Five particles with anharmonic springs in two dimensions: the lowest level of each permutation symmetry

Five particles of equal mass move in the two-dimensional continuum at zero total momentum, with H = Σpᵢ²/2m + Σv(rᵢⱼ) over 10 pairs and v(r) = r² + r⁴. Units are ħ = m = 1. Functions of their positions are sorted by Young diagrams, from the symmetric [5] to the antisymmetric [1,1,1,1,1]. Bound the bottom E of the spectrum for each diagram. Which orderings follow?

Bounds and ranges are rounded outwards (lower ends down, upper ends up). Gaps come from the printed numbers.

Pairs. At zero total momentum H is the sum over pairs of ap² + v with a = 2/5 (Hall–Post), so an even pair is above that operator's lowest even level, and an odd pair above its lowest odd one. These are at least 1.710 and 3.702. On average, even pairs outnumber odd ones by the diagram's content, Σ(column − row).
Stars. H is also half the sum, over each choice of a central particle, of the others moving independently around it in ap² + v with a = 1/4 (Lévy-Leblond). They must fill its levels as if each column of the diagram were one kind of fermion. Let Fₙ be the sum of the lowest n states; labels such as 1p count the levels within a partial wave. A column of length n then contributes [(5 − n)Fₙ + nFₙ₋₁]/2. The lowest states are at or above 1.299 (1s), 2.795 (1p ×2) and 4.442 (1d ×2).
diagram | content | even, odd pairs | pairs: E ≥
[5] | 10 | 10, 0 | 17.10
[4,1] | 5 | 7.5, 2.5 | 22.08
[3,2] | 2 | 6, 4 | 25.06
[3,1,1] | 0 | 5, 5 | 27.06
[2,2,1] | −2 | 4, 6 | 29.05
[2,1,1,1] | −5 | 2.5, 7.5 | 32.04
[1,1,1,1,1] | −10 | 0, 10 | 37.02
Stars beat pairs for none of these; for [1,1,1,1,1] they give 2.5 F₄ ≥ 28.32.

Upper bounds come from one determinant for each column, a product that has exactly that symmetry because the columns fill nested sets of oscillator orbitals, the lowest being exp(−r²/2s), filled in the order x, y, xx, xy, …. With Q quanta, their internal kinetic energy is (Q + 4)/2s, and their potential energy is a sum of Talmi integrals Iₖ, the means of v in the densities r²ᵏ exp(−r²/2s). As v is convex in r², any tangent α + λr² lies below it, and that solvable problem bounds E from the same side (envelope theory). The gap to the best lower bound is relative to the trial state's kinetic energy.
diagram | Q | ⟨V⟩ | s | E ≤ | envelope: E ≥ | gap
[5] | 0 | 10I₀ | 0.197 | 17.20 | 15.41 | 0.99%
[4,1] | 1 | (15/2)I₀ + (5/2)I₁ | 0.189 | 22.24 | 19.88 | 1.2%
[3,2] | 2 | (23/4)I₀ + (7/2)I₁ + (3/4)I₂ | 0.182 | 27.45 | 24.55 | 14%
[3,1,1] | 2 | 5I₀ + 5I₁ | 0.184 | 27.25 | 24.55 | 1.2%
[2,2,1] | 3 | (7/2)I₀ + (11/2)I₁ + I₂ | 0.179 | 32.49 | 29.39 | 16%
[2,1,1,1] | 4 | (19/8)I₀ + (15/2)I₁ − (17/8)I₂ + (9/4)I₃ | 0.172 | 38.34 | 34.39 | 17%
[1,1,1,1,1] | 6 | (79/8)I₁ − (19/4)I₂ + (39/8)I₃ | 0.166 | 49.42 | 44.83 | 15%

What follows. The bounds order 20 of the 21 pairs of diagrams, through chains of these steps: [5] is below [4,1]; [4,1] is below [3,2] and [3,1,1]; [3,2] and [3,1,1] are below [2,2,1]; [2,2,1] is below [2,1,1,1]; [2,1,1,1] is below [1,1,1,1,1]. The step from [5] to [4,1] costs between 4.88 and 5.14.